Lower bounds from smaller clusters, for a biexciton with hole masses 10 and 1 and electron masses 3 and 1.5 in a plane

Four point charges move in a continuous plane, with H = Σ pᵢ²/2mᵢ + Σᵢ<ⱼ qᵢqⱼ/rᵢⱼ and ħ = 1. Particles 1 to 4 have charges +1, −1, −1, +1 and masses 10, 3, 1.5, 1. E is the bottom of the spectrum, at zero total momentum. Labels such as 12 name groups of particles. Bound E by splitting H.

Bounds are rounded outwards (lower ones down, upper ones up). Gaps, and percentages of them, come from the printed numbers.

If H is split into pieces, E is at least the sum of their ground energies. An attraction −g/r with kinetic energy νk²/2, where the momentum k is conjugate to the separation, has the ground energy −2g²/ν. An isolated pair has ν = 1/mᵢ + 1/mⱼ:
attracting pairs | g | ν | energy alone
12 | 1 | 13/30 | −60/13
13 | 1 | 23/30 | −60/23
24 | 1 | 4/3 | −1.5
34 | 1 | 5/3 | −1.2

Drop the repulsions (14, 23) and divide each particle's kinetic energy equally among its attractions. Rounded down, the pairs get ν₁₂ = 0.2166; ν₁₃ = 0.3833; ν₂₄ = 2/3; ν₃₄ = 5/6, so E ≥ −2[1/0.2166 + 1/0.3833 + 1/(2/3) + 1/(5/6)] ≥ −19.852. Better, particle 1 gives all to 12; 2 gives all to 12; 3 gives 0.83 to 13 and 0.17 to 34; 4 gives 0.56 to 24 and 0.44 to 34. Then ν₁₂ = 13/30; ν₁₃ = ν₃₄ = 0.5533; ν₂₄ = 0.56, and E ≥ −2[1/(13/30) + 2 × 1/0.5533 + 1/0.56] ≥ −15.417.

At zero total momentum p₁ can be eliminated, and any combination Σcₙpₙ with cⱼ − cᵢ = 1 (and c₁ = 0) is conjugate to the separation of i and j. A semidefinite program picks
k₁₂ = p₂ + 0.191p₃ + 0.4p₄, ν₁₂ = 0.409
k₁₃ = 0.08p₂ + p₃ + 0.293p₄, ν₁₃ = 0.63
k₂₄ = −0.148p₂ + 0.125p₃ + 0.852p₄, ν₂₄ = 0.822
k₃₄ = 0.043p₂ − 0.347p₃ + 0.653p₄, ν₃₄ = 0.898
To three decimals, Σνk² is 0.433p₂² + 0.766p₃² + 1.099p₄² + 0.2p₂·p₃ + 0.2p₂·p₄ + 0.2p₃·p₄, and twice the kinetic energy is 0.433p₂² + 0.767p₃² + 1.1p₄² + 0.2p₂·p₃ + 0.2p₂·p₄ + 0.2p₃·p₄. Unrounded, the latter minus the former is positive semidefinite. So E ≥ −2[1/0.409 + 1/0.63 + 1/0.822 + 1/0.898] ≥ −12.725.

A triple can also keep part of a repulsion. Each takes a positive part of the kinetic form, which fixes its three ν (rounded here, with their shares of the isolated values; the rest of each is spent in triples that lack that pair). Its energy is at least inf (hφ)/φ for its Hamiltonian h and any φ > 0 (Barta). Here log φ is a polynomial of 255 terms in compactified distances, and Bernstein expansions verify the infimum. With optimized shares:
123: potential −0.58/r₁₂ − 0.83/r₁₃ + 0.86/r₂₃, with ν₁₂ = 0.2439 (56%), ν₁₃ = 0.4902 (64%), ν₂₃ = 0.4135 (41%). Its pair 13 alone would have −2.811, and the triple is above −2.8677.
124: potential −0.42/r₁₂ − 0.83/r₂₄ + 0.77/r₁₄, with ν₁₂ = 0.1876 (43%), ν₂₄ = 0.6808 (51%), ν₁₄ = 0.2842 (26%). Its pair 24 alone would have −2.024, and the triple is above −2.0552.
134: potential −0.17/r₁₃ − 0.6/r₃₄ + 0.23/r₁₄, with ν₁₃ = 0.2080 (27%), ν₃₄ = 0.8288 (50%), ν₁₄ = 0.2256 (21%). Its pair 34 alone would have −0.8687, and the triple is above −0.8899.
234: potential −0.17/r₂₄ − 0.4/r₃₄ + 0.14/r₂₃, with ν₂₄ = 0.3554 (27%), ν₃₄ = 0.5941 (36%), ν₂₃ = 0.0513 (5.1%). Its pair 34 alone would have −0.5386, and the triple is above −0.6636, by a smaller φ of 71 terms.
So E ≥ −2.8677 − 2.0552 − 0.8899 − 0.6636 ≥ −6.477.

From above, 200 correlated Gaussians give E ≤ −5.866, in ball arithmetic. Relative to that energy:
pieces | E ≥ | gap | seconds
pairs, equal shares | −19.852 | 238% | –
pairs, tuned shares | −15.417 | 163% | –
pairs, mixed momenta | −12.725 | 117% | 0.04
triples | −6.477 | 10% | 320
Thus −6.477 ≤ E ≤ −5.866, from the row for triples. Triples close 91% of the gap that pairs leave.

The rest is uncertified. The triples' own trial energies add up to −6.325, so up to about 25% of their gap comes from bounding them, and the rest from the splitting. With the repulsions dropped, the best triples would give about −12.3. In the Gaussian state the repulsion is 1.19 (14) and 1.32 (23), or 37% of the pairs' gap of 6.859. Each triple's mean in that state exceeds its bound. The last column is the loss, relative to |E|, of the best splitting without that triple and its copies.
triple | mean | excess, over all copies | loss without it
123 | −2.6946 | 0.1731 | 26%
124 | −1.8578 | 0.1974 | 18%
134 | −0.7832 | 0.1067 | 4.0%
234 | −0.5306 | 0.1330 | 3.5%

The relaxations' optimal ⟨1/r⟩, beside the Gaussian state's:
pairs | coupling | pairs' optimum | triples' optimum | Gaussians
12 | −1 | 9.78 | 7.8 | 8.88
13 | −1 | 6.35 | 2.9 | 1.67
14 | +1 | dropped | 1.5 | 1.19
23 | +1 | dropped | 1.5 | 1.32
24 | −1 | 4.87 | 2.3 | 1.32
34 | −1 | 4.45 | 2.6 | 2.38